Bounds on the strength of the ¹A₁ → ¹B₂ line of pyrylium

Pyrylium, C₅H₅O⁺, is the planar ring O–CH–CH–CH–CH–CH, numbered 1 to 6 in that order. The ring atoms lie on a circle in the yz plane, with z pointing from its centre to O1 and numbers increasing from +z towards +y, and outside bonds are radial. Its bonds, and their symmetric copies, are O1–C2 = 1.32, C2–C3 = 1.38, C3–C4 = 1.40 and C–H = 1.09 Å. Ĥ is the Coulomb Hamiltonian of 6 π electrons (36 more are frozen) in 6 orbitals: π₁² π₂² π₃² of Hartree–Fock (RHF) in cc-pVDZ, and the 3 virtual π combinations closest to the STO-3G space. Its rounded integrals define a finite-basis problem, not the continuum one. Energies are in mEh, with totals counted from E(RHF) = −266.866 Eh. The Fock levels are π₁ −881 (66% on O1), π₂ −646 (35% on C4), π₃ −579 (26% each on C2 and C6), π₄ −86 (37% on C4), π₅ 7 (26% each on C3 and C5) and π₆ 197 (27% on C4). Percentages are uncertified weights of orbitals on atoms and, below, of vectors in excitations i → a of the RHF determinant (only the largest are listed). The active orbitals are then relaxed to minimize the mean energy of the two states below (CASSCF), and keep their names.

ψ₀ is the lowest of 95 ¹A₁ states and ψ₁ the lowest of 80 ¹B₂ states (in C₂v), ω above it. Bound T = |⟨ψ₁|Σy|ψ₀⟩|, with the sum over electrons, in bohr, and this component's oscillator strength f = ⅔ωT² (ω in Eh), given sharp floors under the next level of each symmetry. The trial pairs φ₀, φ₁ start from the determinant with RHF's occupations and its best combination of single excitations (rank 0/1), and are improved by the Ritz method in their Krylov spaces. Bounds are rounded outwards. Widths are taken from the printed bounds; other table entries, intermediate steps and diagnostics use unrounded values.

As an exception, the bounds on f come from the printed ones on T and ω. The sines s₀ and s₁ and the margin e are rounded up, and the percentage after “at least” down.

ψ₁ is 70% π₃ → π₄, 9.6% π₂ → π₅ and 4.5% π₂ π₃ → π₄ π₆. The second levels, rounded down and proved by untimed Cholesky factorizations, are β = 194 for ¹A₁ (57% π₂ → π₄) and 251 for ¹B₂ (39% π₂ → π₅). Filling the highest eigenvalues of y in these orbitals, 2.33, 2.16 and 0, with 6 electrons gives ‖Σy‖ ≤ 9.0.

A trial state with mean energy E and spread σ is within an angle tan θ ≤ σ/(β − E) of its target; call the resulting sines s₀ and s₁. Let t = |⟨φ₁|Σy|φ₀⟩|, and let Δ_j = √(‖Σy φ_j‖² − t²) be the size of whatever else the operator makes of φ_j. Splitting each ψ along and across its φ, Cauchy–Schwarz puts T within e = s₁Δ₀ + s₀Δ₁ + s₀s₁‖Σy‖ of t cos θ₀ cos θ₁.

At Krylov 6, tan θ₀ ≤ 9.975/(194 + 63.28) and tan θ₁ ≤ 10.36/(251 − 130.55), so s₀ = 0.0388 and s₁ = 0.0858. There t = 1.139, Δ₀ = 1.75 (60% π₂ → π₅ and 13% π₁ → π₅) and Δ₁ = 1.95 (32% π₃² → π₄² and 16% π₁ → π₄). So e = 0.0858×1.75 + 0.0388×1.95 + 0.0388×0.0858×9.0 ≈ 0.256, and T lies between 0.9956×1.139 − e and 1.139 + e, in [0.87, 1.40]. Temple's corrections σ²/(β − E) are 0.387 and 0.892, which put ω in [192.9, 194.3] about E₁ − E₀ = 193.83.
trial pair | dimensions | ms | t | Δ₀ | Δ₁ | s₀ | s₁ | T | ω | f
rank 0/1 | 1/4 | 0.3 | 1.427 | 2.02 | 2.71 | 0.757 | 0.999 | [0, 13] | [−4955, 494] | ≤ 56
Krylov 2 | 2/2 | 0.2 | 1.264 | 1.78 | 2.16 | 0.370 | 0.789 | [0, 6.1] | [35, 242] | [0, 6.1]
Krylov 4 | 4/4 | 0.5 | 1.172 | 1.72 | 1.97 | 0.110 | 0.286 | [0.1, 2.2] | [183, 198] | [0, 0.64]
Krylov 6 | 6/6 | 0.7 | 1.139 | 1.75 | 1.95 | 0.0388 | 0.0858 | [0.87, 1.40] | [192.9, 194.3] | [0.09, 0.26]
Krylov 8 | 8/8 | 1 | 1.120 | 1.77 | 1.93 | 0.0143 | 0.0399 | [1.01, 1.23] | [193.58, 193.83] | [0.131, 0.196]
Krylov 12 | 12/12 | 1 | 1.100 | 1.79 | 1.92 | 0.00109 | 0.00908 | [1.081, 1.119] | [193.726, 193.737] | [0.150, 0.162]
Krylov 16 | 16/16 | 2 | 1.100 | 1.79 | 1.92 | 4.78×10⁻⁵ | 0.00122 | [1.0973, 1.1019] | [193.734, 193.736] | [0.1555, 0.1569]

At Krylov 16, 96% of e comes from the upper state's angle alone; the upper state is 121 below its β, and the lower one 257. T's interval, of first order in the errors, is 0.42% of its middle wide, while ω's, of second order, is 0.0010%. This space has no diffuse or outer correlating orbitals, so the real line can lie far from the model's. The starting pair gives f = 0.321, at least 104% too high.